Weighted clusters for the spin-1/2 Heisenberg model on the doubled CdSO₄ net, J = (1, 0.6, 0.8)

Spins 1/2 sit on the infinite doubled CdSO₄ net (two copies, or layers, joined site by site). Its 3D cell has four sites (A1 to A4), and A1(1,0,0) is A1 shifted by (1,0,0) cells. Each cell's ten bonds form three symmetry classes:
class 1, J₁ = 1: A1–A1(1,0,0), A2–A2(0,1,0), A3–A3(0,1,0), A4–A4(1,0,0) (in a layer, making chains)
class 2, J₂ = 0.6: A1–A2, A1–A2(0,0,1), A3–A4, A3–A4(0,0,−1) (in a layer, making chains)
class 3, J₃ = 0.8: A1–A4, A2–A3 (rungs, making dimers)
H = Σ J Sᵢ·Sⱼ counts each bond once, with ħ = 1. Bound the ground-state energy per site, e.

Bounds are rounded outwards (lower ones down, upper ones up). Unless stated otherwise, gaps and percentages come from the printed numbers.

Let c₁, c₂, c₃ be the means of ⟨S·S⟩ over each class. Then e = c₁ + 0.6 c₂ + 0.4 c₃. Adding angular momenta shows 2c₁ + 2c₂ ≥ −3/2 on a four-arm star (A1, A2, A1(1,0,0), A1(−1,0,0), A2(0,0,1)) and 2c₁ + c₂ + c₃ ≥ −3/2 on a four-arm star (A1, A2, A4, A1(1,0,0), A1(−1,0,0)). Multiplying by 0.1 and 0.4 and summing gives e ≥ −0.7500.

Any state bounds e from above. These repeat a unit along the given cell vectors, perhaps with commuting or disjoint gates on top, so that interval arithmetic can evaluate them on the infinite lattice.
optimized unit | repeated by | e ≤
eight unentangled spins | (1,1,0) (1,−1,0) (0,0,1) | −0.5 + 10⁻⁶
eight spins with 20 commuting gates exp(−iθSᶻSᶻ), one a bond, in local axes | (1,1,0) (1,−1,0) (0,0,1) | −0.6170
one 16-site cluster | (1,1,0) (1,−1,1) (1,−1,−1) | −0.5894
one 16-site cluster joined by four 4-site gates | (2,0,0) (1,1,1) (0,2,0) | −0.6197

For Anderson's cluster bound, spread one cell's total couplings, 4 for c₁, 2.4 for c₂ and 1.6 for c₃, over the matching terms in a cluster, to make an operator W. Averaged over its symmetry copies, ⟨W⟩ = 4e in the ground state, so e ≥ λ/4 for its lowest eigenvalue λ. The weights can be tuned, and other terms added with weights that cancel over equivalent places, since neither changes that average. These are six of 50 clusters tried with tuned weights, each the best trade-off of bound and simplicity in its size range, except IV, picked as a weaker contrast:
I, A1 with its five neighbours: A1, A4, A1(1,0,0), A1(−1,0,0), A2, A2(0,0,1)
II, A1 with its five neighbours and two further sites: A1, A4, A1(1,0,0), A1(−1,0,0), A2, A2(0,0,1), A4(1,0,0), A4(−1,0,0)
III, a class-1 bond with its eight neighbours and one further site: A1, A1(1,0,0), A4, A4(1,0,0), A1(−1,0,0), A2, A2(0,0,1), A1(2,0,0), A2(1,0,0), A2(1,0,1), A4(−1,0,0)
IV, a hexagon with six of its 18 neighbours: A1, A2, A1(0,0,−1), A1(1,0,−1), A2(1,0,0), A1(1,0,0), A3, A3(1,0,0), A4, A4(1,0,0), A4(0,0,−1), A4(1,0,−1)
V, A1 with its five neighbours and seven further sites: A1, A1(−1,0,0), A1(1,0,0), A2, A2(0,0,1), A4, A4(−1,0,0), A4(1,0,0), A3, A3(0,0,1), A1(−2,0,0), A2(−1,0,0), A2(−1,0,1)
VI, A1 with its five neighbours and ten further sites: A1, A4, A1(1,0,0), A1(−1,0,0), A2, A2(0,0,1), A3, A3(0,0,1), A4(1,0,0), A4(−1,0,0), A1(2,0,0), A1(−2,0,0), A2(1,0,0), A2(−1,0,0), A2(1,0,1), A2(−1,0,1)

The table has certified lower bounds on e, with the number of free weights in brackets. The gap is from a row's best bound to the best trial state's energy, relative to that energy's magnitude, 0.6197.
cluster | sites | bonds by class | equal weights | tuned weights | added pair terms | added four-site terms | gap | seconds
I | 6 | 2+2+1 | −0.7119 | none free | none free | none free | 15% | <0.1
II | 8 | 4+2+3 | −0.7753 | −0.7100 (2) | −0.7100 (4) | −0.7100 (12) | 15% | 0.3
III | 11 | 5+4+3 | −0.7498 | −0.7032 (7) | −0.6973 (23) | not run | 13% | 0.5
IV | 12 | 4+8+6 | −0.9086 | −0.8675 (1) | none free | none free | 40% | 0.6
V | 13 | 5+6+5 | −0.7488 | −0.6935 (9) | −0.6823 (32) | not run | 10% | 4
VI | 16 | 6+8+5 | −0.7316 | −0.6817 (6) | −0.6679 (22) | not run | 7.8% | 29
On VI, tuned weights close 45% of the gap from −0.7316 and added pair terms 12%. The 11 sites of III beat the 12 of IV by 0.1702.

Number the sites of VI from 1 to 16. Each row's terms share its weight evenly.
for | terms | equal weight | mean in a ground state of that W | tuned weight
c₁ | 1–3, 1–4 | 4/3 | −0.326 | 2.39
c₁ | 2–9, 2–10 | 4/3 | −0.450 | 0.71
c₁ | 3–11, 4–12 | 4/3 | −0.501 | 0.9
c₂ | 1–5, 1–6 | 0.6 | −0.256 | 0.84
c₂ | 2–7, 2–8 | 0.6 | −0.200 | 0.42
c₂ | 3–13, 3–15, 4–14, 4–16 | 1.2 | −0.270 | 1.14
c₃ | 1–2 | 0.32 | −0.228 | 0.84
c₃ | 3–9, 4–10 | 0.64 | −0.243 | 0.71
c₃ | 5–7, 6–8 | 0.64 | −0.623 | 0.05
Equal weights let c₁ be −0.501 on 3–11 but −0.326 on the equivalent 1–3. Tuning gives these two terms the weights 0.45 and 1.2, and both means become −0.380 in a mixture of the tuned W's lowest states. For total Sᶻ = 1, 2, 3, 4, 5, W's lowest levels are −2.7268, −2.7268, −2.7268, −2.6053, −2.4141, and no other sector goes below the least of them. With these rounded weights, interval Cholesky factorization proves W ≥ −2.7268, so e ≥ −0.6817.

That optimum still tells apart operators that the lattice makes equivalent. Added terms equalize the sets (a), (b) and (c) in turn, each the best of up to four tried, using seven of the 16 further free weights.
set | added terms | mean just before its turn | weight
(a) | S·S on 1–13, 1–14, 1–15, 1–16 | 0.196 | −1.502
(a) | S·S on 3–5, 3–6, 4–5, 4–6 | 0.225 | 0.426
(a) | S·S on 7–9, 7–10, 8–9, 8–10 | 0.236 | 0.504
(a) | S·S on 11–13, 11–15, 12–14, 12–16 | 0.245 | 0.572
(b) | S·S on 1–11, 1–12 | 0.197 | −0.325
(b) | S·S on 3–4 | 0.208 | 0.11
(b) | S·S on 9–10 | 0.241 | 0.215
(c) | S·S on 1–9, 1–10 | 0.217 | 0.488
(c) | S·S on 2–3, 2–4 | 0.208 | −0.561
(c) | S·S on 9–11, 10–12 | 0.231 | 0.073
The nine earlier weights are now 2.152, 1.227, 0.621, 0.876, 0.829, 0.695, 1.136, 0.441, 0.023. With this rounding, W ≥ −2.6745, so e ≥ −0.6687, a gain of 0.013. With unrounded weights, the three steps bring 73%, 21% and 6% of the gain. The table's −0.6679 comes from a separate certificate, with all 22 free weights tuned to seven decimals.

The best lower bound is the table's entry for VI with added pair terms, whose certificate isn't printed. So −0.6679 ≤ e ≤ −0.6197, which is 0.1197 to 0.1679 below the unentangled state's −0.5. Quantum Monte Carlo on 1024 sites at temperature 1/40 gives an uncertified −0.6318 ± 0.0001, 75% of the way from the lower bound to the upper.
uncertified mean | optimum of cluster VI | best trial state | difference × coefficient in e
c₁ | −0.3648 | −0.3522 | 0.0126
c₂ | −0.2913 | −0.2312 | 0.0361
c₃ | −0.3206 | −0.3221 | −0.0006
The last column adds up to 0.0481, which differs from cluster VI's gap of 0.0482 owing to rounding.

Retuning cluster V, without added terms, at other values of J₂ gives these bounds, beside its uncertified means:
J₂ | e ≥ | c₁ | c₂ | c₃
0 | −0.5693 | −0.44 | 0.002 | −0.34
0.2 | −0.5960 | −0.43 | −0.18 | −0.33
0.4 | −0.6393 | −0.41 | −0.25 | −0.32
0.8 | −0.7557 | −0.37 | −0.33 | −0.30
1 | −0.8244 | −0.35 | −0.36 | −0.29
1.4 | −0.9759 | −0.31 | −0.40 | −0.27
Used as a trial state at another J₂, the original ground state has energy e + (c₂)(J₂ − 0.6), which can't be below that row's bound. Since e ≤ −0.6197, J₂ = 1.4 gives c₂ ≥ (−0.9759 + 0.6197)/0.8 ≥ −0.446 and J₂ = 0 gives c₂ ≤ (−0.5693 + 0.6197)/(−0.6) ≤ −0.084.